Bounds on the charge gap of benzothiophene in the Pariser–Parr–Pople model

The molecule is C₈H₆S, with the SMILES c1ccc2sccc2c1. Its nine heavy atoms, numbered in that order, have one π orbital each, and the 10 bonds are 1–2–…–9, 1–9 and 4–8. The Hamiltonian is H = −t Σ hᵢⱼ + Σ εᵢnᵢ + U Σ nᵢ↑nᵢ↓ + Σ Vᵢⱼ(nᵢ − zᵢ)(nⱼ − zⱼ), where hᵢⱼ = Σσ (c†ᵢσ cⱼσ + h.c.) hops along a bond. Here t = 2.4 eV and U = 11.26 eV. The site energy εᵢ is −8 eV on sulfur 5, and 0 elsewhere. The core charge zᵢ is 2 on atom 5, and 1 elsewhere. The geometry is idealized as flat, with bonds of 1.4 Å and regular rings. The last sum has each pair of atoms once. At r Å apart, Vᵢⱼ is Ohno's form U/√(1 + (Ur/14.4)²) rounded to 0.01 eV, which at the shortest distances gives 7.59 eV at 1.40 Å, 5.54 eV at 2.265 Å and 5.25 eV at 2.425 Å.

E(N) is the lowest energy of this finite lattice model with N π electrons and any spin. We bound Δ = E(11) + E(9) − 2E(10), the model's ionization energy less its electron affinity.

Bounds are rounded outwards (lower ones down, upper ones up). Differences and percentages come from the printed numbers.

The Hückel levels are −9.4060, −4.8215, −3.2921, −2.1984, −1.5112, 1.9520, 2.6239, 3.4928 and 5.1605 eV, so 10 free electrons close a shell below a gap of 3.4632 eV. Atom by atom, the frontier orbitals are (0.03, 0.39, 0.21, −0.26, −0.11, 0.55, 0.46, −0.26, −0.37) at −1.5112 eV and (0.06, 0.40, −0.38, −0.09, 0.15, −0.54, 0.29, 0.30, −0.45) at 1.9520 eV. The interaction alone is least for occupations such as 111202101, 111202111 and 121202111, with 9, 10 and 11 electrons.

energy | N = 9 | N = 10 | N = 11 | second difference
free electrons | −40.9472 | −42.4584 | −40.5064 | 3.4632
least interaction energy | −4.35 | −2.3 | 9.99 | 10.24
best determinant found (upper bounds) | −28.458 | −25.857 | −14.838 | 8.418
Lanczos vector (upper bounds) | −29.502 | −26.992 | −15.805 | 8.677

The Lanczos vectors have spins 1/2, 0 and 1/2. To prove Δ > 0, lower bounds on E(9) and E(11) must add up to more than 2×(−26.992) = −53.984 eV. For each N we minimize ⟨H⟩ over moments for which ⟨A†B⟩ is a positive semidefinite matrix and ⟨A†(Σnᵢ − N)⟩ = 0, and verify the dual solution in interval arithmetic. For N = 9 and 11 every multiplet has a member with total Sᶻ = ½, so that is fixed too. Rung 0 draws A and B from 1, cᵢσ, nᵢ, nᵢ↑nᵢ↓, cᵢ↑cᵢ↓ and the spins Sᵢ, and each later rung adds a family, all together with adjoints, spin-rotated images and i ↔ j.

rung | added | most moments | seconds | E(9) ≥ | E(10) ≥ | E(11) ≥ | Δ ≥ | Δ ≤
0 | – | 495 | 0.7 | −36.676 | −33.998 | −21.904 | −4.596 | 22.689
1 | nᵢ↓cᵢ↑ on the 9 atoms | 711 | 1.1 | −33.469 | −30.818 | −19.811 | 0.704 | 16.329
2 | c†ᵢσ cⱼσ′ and cᵢσ cⱼσ′ on the 10 bonds | 2091 | 18 | −31.001 | −28.252 | −17.272 | 5.711 | 11.197
3 | Sᶻᵢcⱼ↑ + S⁻ᵢcⱼ↓ on the 10 bonds | 2907 | 33 | −30.747 | −28.014 | −17.034 | 6.203 | 10.721
4 | nᵢcⱼ↑ on the 10 bonds | 4287 | 78 | −30.321 | −27.588 | −16.614 | 7.049 | 9.869

Rung 1 is the first to prove Δ > 0. By the last, 10 electrons are favoured over both 9 and 11 for every chemical potential between −26.992 + 30.321 = 3.329 and −16.614 + 26.992 = 10.378 eV. From rung 2 on, the interaction provably widens the free gap of 3.4632 eV. The last brackets on the three energies are 0.819, 0.596 and 0.809 eV wide, which makes that on Δ 2.820 eV wide, or 32% of the trial states' |Δ|.

Rung 3 gives these bounds when it is told less about the sector.

rung 3 with | E(9) ≥ | E(10) ≥ | E(11) ≥ | Δ ≥ | Δ ≤
no condition on Sᶻ | −30.954 | −28.014 | −17.276 | 5.754 | 10.721
only ⟨Σnᵢ⟩ = N | −30.954 | −28.015 | −17.276 | 5.754 | 10.723

These are some of the last rung's uncertified moments, with the trial states' in brackets.

moment | N = 9 | N = 10 | N = 11
⟨n₁⟩ | 0.911 (0.909) | 1.037 (1.034) | 1.128 (1.100)
⟨n₂⟩ | 0.924 (0.938) | 1.020 (1.014) | 1.148 (1.136)
⟨n₃⟩ | 0.914 (0.899) | 1.057 (1.049) | 1.246 (1.310)
⟨n₄⟩ | 1.198 (1.226) | 1.193 (1.192) | 1.192 (1.153)
⟨n₅⟩ | 1.085 (1.049) | 1.313 (1.332) | 1.421 (1.415)
⟨n₆⟩ | 1.158 (1.185) | 1.228 (1.228) | 1.404 (1.398)
⟨n₇⟩ | 0.897 (0.861) | 1.097 (1.109) | 1.208 (1.206)
Σ⟨nᵢ↑nᵢ↓⟩ | 1.726 (1.846) | 2.318 (2.424) | 2.929 (3.037)